E⊗e Jahn–Teller model with spin–orbit splitting: bounds on ⟨a†a⟩

A doublet (σz = ±1, σ₊ = σ₋† = |↑⟩⟨↓|) couples to the two circular components a and b of an untruncated vibration. In units of a's quantum,
H = a†a + b†b + 0.1σz + 0.4(aσ₊ + a†σ₋) + 0.4(b†σ₊ + bσ₋).
Enclose ⟨a†a⟩ in the lowest of the states that H connects to |0,0,↓⟩ (no quanta in a, none in b).

Bounds are rounded outwards (lower ones down, upper ones up), and pivots are rounded down. Widths come from the printed numbers.

aσ₊ annihilates |0,0,↓⟩, and b†σ₊ and a†σ₋ alternately generate |0,0,↓⟩, |0,1,↑⟩, |1,1,↓⟩, |1,2,↑⟩, |2,2,↓⟩, …. In this chain d(n) = ⟨n|H|n⟩ and β(n) = ⟨n−1|H|n⟩², counting sites from 0.
|j,j,↓⟩: d(2j) = j + j − 0.1 = 2j − 0.1, β(2j) = 0.16j.
|j,j+1,↑⟩: d(2j+1) = j + (j+1) + 0.1 = 2j + 1.1, β(2j+1) = 0.16(j+1).
Thus d = −0.1, 1.1, 1.9, 3.1, 3.9, 5.1, 5.9, 7.1, … and β = 0, 0.16, 0.16, 0.32, 0.32, 0.48, 0.48, 0.64, ….

The lowest state is a trial state for H + εa†a, whose lowest level therefore obeys E(ε) ≤ E(0) + ε⟨a†a⟩. So E(0) is needed from above, and E(±ε) from below. The state ψ = (100, −32, 6, −1) has Σψ² = 11061 and Σdψ² = −1000 + 1126.4 + 68.4 + 3.1 = 197.9, and the links subtract 2(3200√0.16 + 192√0.16 + 6√0.32) ≥ 2720.3, so ⟨H⟩ ≤ (197.9 − 2720.3)/11061 ≤ −0.228. Its own value of a†a, (36 + 1)/11061 ≈ 0.00335, is no bound.

For ε = 0.05, d(2j) = 2.05j − 0.1 and d(2j+1) = 2.05j + 1.1. For any weight q > 0, a link can lower the energy by at most qψ(n)² + (β/q)ψ(n−1)², by a completed square. So H ≥ diag R, with R(n) = d(n) − q(n) − β(n+1)/q(n+1) and q(0) = 0. The weights q(2j) = 1.6j and q(2j+1) = 1.6(j+1) give
R(2j) = 2.05j − 0.1 − 1.6j − 0.1 = 0.45j − 0.2,
R(2j+1) = 2.05j + 1.1 − 1.6(j+1) − 0.1 = 0.45j − 0.6.
Beyond site 3, R(n) ≥ R(5) = 0.3 ≥ x = −0.228, so there the pivots of H − x, eliminated inwards by p(n) = d(n) − x − β(n+1)/p(n+1), are at least q(n). From q(4) = 3.2, rounding down:
p(3): 3.378 − 0.32/3.2 → 3.278
p(2): 2.178 − 0.32/3.278 → 2.0803
p(1): 1.328 − 0.16/2.0803 → 1.251
p(0): 0.128 − 0.16/1.251 → 0.0001
All are positive, so E(0.05) ≥ −0.228.

For ε = −0.05, d(2j) = 1.95j − 0.1 and d(2j+1) = 1.95j + 1.1. The same q gives R(2j) = 0.35j − 0.2 and R(2j+1) = 0.35j − 0.6. Beyond site 3, R(n) ≥ R(5) = 0.1 ≥ x = −0.2284, and from q(4) = 3.2:
p(3): 3.2784 − 0.32/3.2 → 3.1784
p(2): 2.0784 − 0.32/3.1784 → 1.9777
p(1): 1.3284 − 0.16/1.9777 → 1.2474
p(0): 0.1284 − 0.16/1.2474 → 0.0001
So E(−0.05) ≥ −0.2284.

Hence ⟨a†a⟩ ≥ (−0.228 + 0.228)/0.05 = 0 (which is trivial) and ⟨a†a⟩ ≤ (−0.228 + 0.2284)/0.05 = 0.008. With more digits in the energies, and ⟨a†a⟩ ≈ 0.00371 as the scale:
last site kept | ε | lower | upper | width/⟨a†a⟩
1 | ±0.1 | −0.09 | 0.79 | 237
1 | ±0.01 | −0.90 | 0.90 | 485
1 | ±0.001 | −9.0 | 9.0 | 4852
3 | ±0.1 | 0.00341 | 0.00404 | 0.17
3 | ±0.01 | 0.0026 | 0.0049 | 0.62
3 | ±0.001 | −0.007 | 0.015 | 5.9
6 | ±0.1 | 0.00352 | 0.00393 | 0.11
6 | ±0.01 | 0.003692 | 0.003733 | 0.011
6 | ±0.001 | 0.0037099 | 0.0037142 | 0.0012

The curvature −E″(0) ≈ 0.0040 adds about 0.0040|ε| to the width at small ε, while errors in the energies are divided by |ε|. From the row with last site 6 and ε = ±0.001, 0.0037099 ≤ ⟨a†a⟩ ≤ 0.0037142.